How a Zeeman field on N3 polarizes the rest of 1H-tetrazole

1H-Tetrazole, CH₂N₄, is the planar ring NH–N–N–N–CH, numbered 1 to 5 in that order. The ring atoms lie on a circle in the yz plane, with z pointing from its centre to N1 and numbers increasing from +z towards +y, and outside bonds are radial. It has N1–N2 = 1.33, N2–N3 = 1.29, N3–N4 = 1.36, N4–C5 = 1.31, C5–N1 = 1.36, N–H = 1.01 and C–H = 1.09 Å. Ĥ is the Coulomb Hamiltonian of 6 π electrons (30 more are frozen) in 5 orbitals: π₁² π₂² π₃² of Hartree–Fock (RHF) in cc-pVDZ, and the 2 virtual π combinations closest to the STO-3G space. Its rounded integrals define a finite-basis problem, not the continuum one. Energies are in Eh, with totals counted from E(RHF) = −256.773 Eh. The Fock levels are π₁ −0.675 (35% on N1), π₂ −0.454 (43% on N1), π₃ −0.413 (34% each on C5 and N2), π₄ 0.208 (39% on N2) and π₅ 0.269 (40% on N4). Percentages are uncertified weights of orbitals on atoms and, below, of vectors in excitations i → a of the RHF determinant (only the largest are listed).

ψ is the lowest of 50 ¹A′ states (in Cs), with energy E₀. Let O_b be the π spin S_z on atom b, in Löwdin-orthogonalized projections of the valence STO-3G functions. Adding −εO_a to Ĥ, where a is N3, changes ⟨O_b⟩ by εR_b to first order. Bound R_b, first when b is N1. Bounds are rounded outwards. Widths are taken from the printed bounds; other table entries, intermediate steps and diagnostics use unrounded values.

As an exception, the self-response's ratio to the uncoupled one comes from the printed numbers. Its range is rounded outwards.

R_b = 2⟨f|K⁻¹|g⟩, where K = Ĥ − E₀, and f and g are O_aψ and O_bψ, both triplets. An untimed diagonalization, then verified, supplies ψ and the gap in K ⪰ Δ for each symmetry in which f has a part:
symmetry | states | lowest state | Δ | f consists of | ‖f‖ | ‖g‖ | ⟨f, g⟩
³A′ | 45 | 70% π₃ → π₄ | 0.218 | 26% π₂ → π₄ and 22% π₂ → π₅ | 0.4015 | 0.309 | −0.0125

For any x and y, with residuals r = f − Kx and s = g − Ky, J = ⟨f, y⟩ + ⟨x, s⟩ is off by ⟨r|K⁻¹|s⟩. As ‖2K⁻¹ − 1/Δ‖ ≤ 1/Δ, R_b lies in 2J + (⟨r, s⟩ ± ‖r‖‖s‖)/Δ (Barnsley–Robinson). With x = y = 0 this is (−0.01249 ± 0.4015×0.3090)/0.218 ≈ [−0.63, 0.52]. Taking x = f/ω, with f's mean excitation energy ω = 0.275, and y likewise, gives −0.1501 + (−0.001650 ± 0.1553×0.08567)/0.218 ≈ [−0.22, −0.09]. Later rows make J stationary in larger spaces: the span of O_cψ over all atoms c, or excitations of the determinant. Widths are relative to the uncertified R_b = −0.164.
x and y | dimension | ms | 2J | centre shift | ± | R_b | relative width | R_a
x = y = 0 | 0 | 1 | 0 | −0.057 | 0.569 | [−0.63, 0.52] | 701% | [0.00, 1.48]
x ∝ f, y ∝ g | 1 | 1 | −0.15 | −0.008 | 0.061 | [−0.22, −0.09] | 79% | [1.17, 1.40]
span of all O_cψ | 4 | 1 | −0.154 | −0.015 | 0.052 | [−0.23, −0.11] | 73% | [1.20, 1.40]
singles | 6 | 1 | −0.119 | −0.071 | 0.299 | [−0.49, 0.11] | 366% | [1.04, 1.97]
up to doubles | 24 | 1 | −0.145 | −0.036 | 0.235 | [−0.42, 0.06] | 293% | [1.12, 1.87]
up to triples | 42 | 1 | −0.16358 | 0.0001 | 0.00054 | [−0.1641, −0.1629] | 0.73% | [1.27297, 1.27382]

The 4 vectors made from the correlated ψ give an interval 4.0 times narrower than the 24 excitations of the determinant.

For all atoms, beside the uncertified sum over uncoupled RHF orbitals:
b | bonds from N3 | ⟨f, g⟩ | uncoupled | x ∝ f, y ∝ g | span of all O_cψ | up to triples | first of all the trial spaces to fix the sign
N3 | 0 | 0.1612 | 0.339 | [1.17, 1.40] | [1.20, 1.40] | [1.27297, 1.27382] | x ∝ f, y ∝ g
N2 | 1 | −0.1114 | −0.209 | [−1.08, −0.84] | [−1.08, −0.88] | [−0.9671, −0.9653] | x ∝ f, y ∝ g
N4 | 1 | −0.0485 | −0.079 | [−0.44, −0.25] | [−0.43, −0.26] | [−0.33429, −0.33335] | x ∝ f, y ∝ g
N1 | 2 | −0.0125 | −0.047 | [−0.22, −0.09] | [−0.23, −0.11] | [−0.1641, −0.1629] | x ∝ f, y ∝ g
C5 | 2 | 0.0112 | −0.004 | [0.07, 0.29] | [0.11, 0.29] | [0.1892, 0.1910] | x ∝ f, y ∝ g

Alternation of the sign with the number of bonds provably fails at N1. The uncoupled estimate has the wrong sign at C5. By the best bounds on R_a, the self-response is 3.75 to 3.76 times the uncoupled one.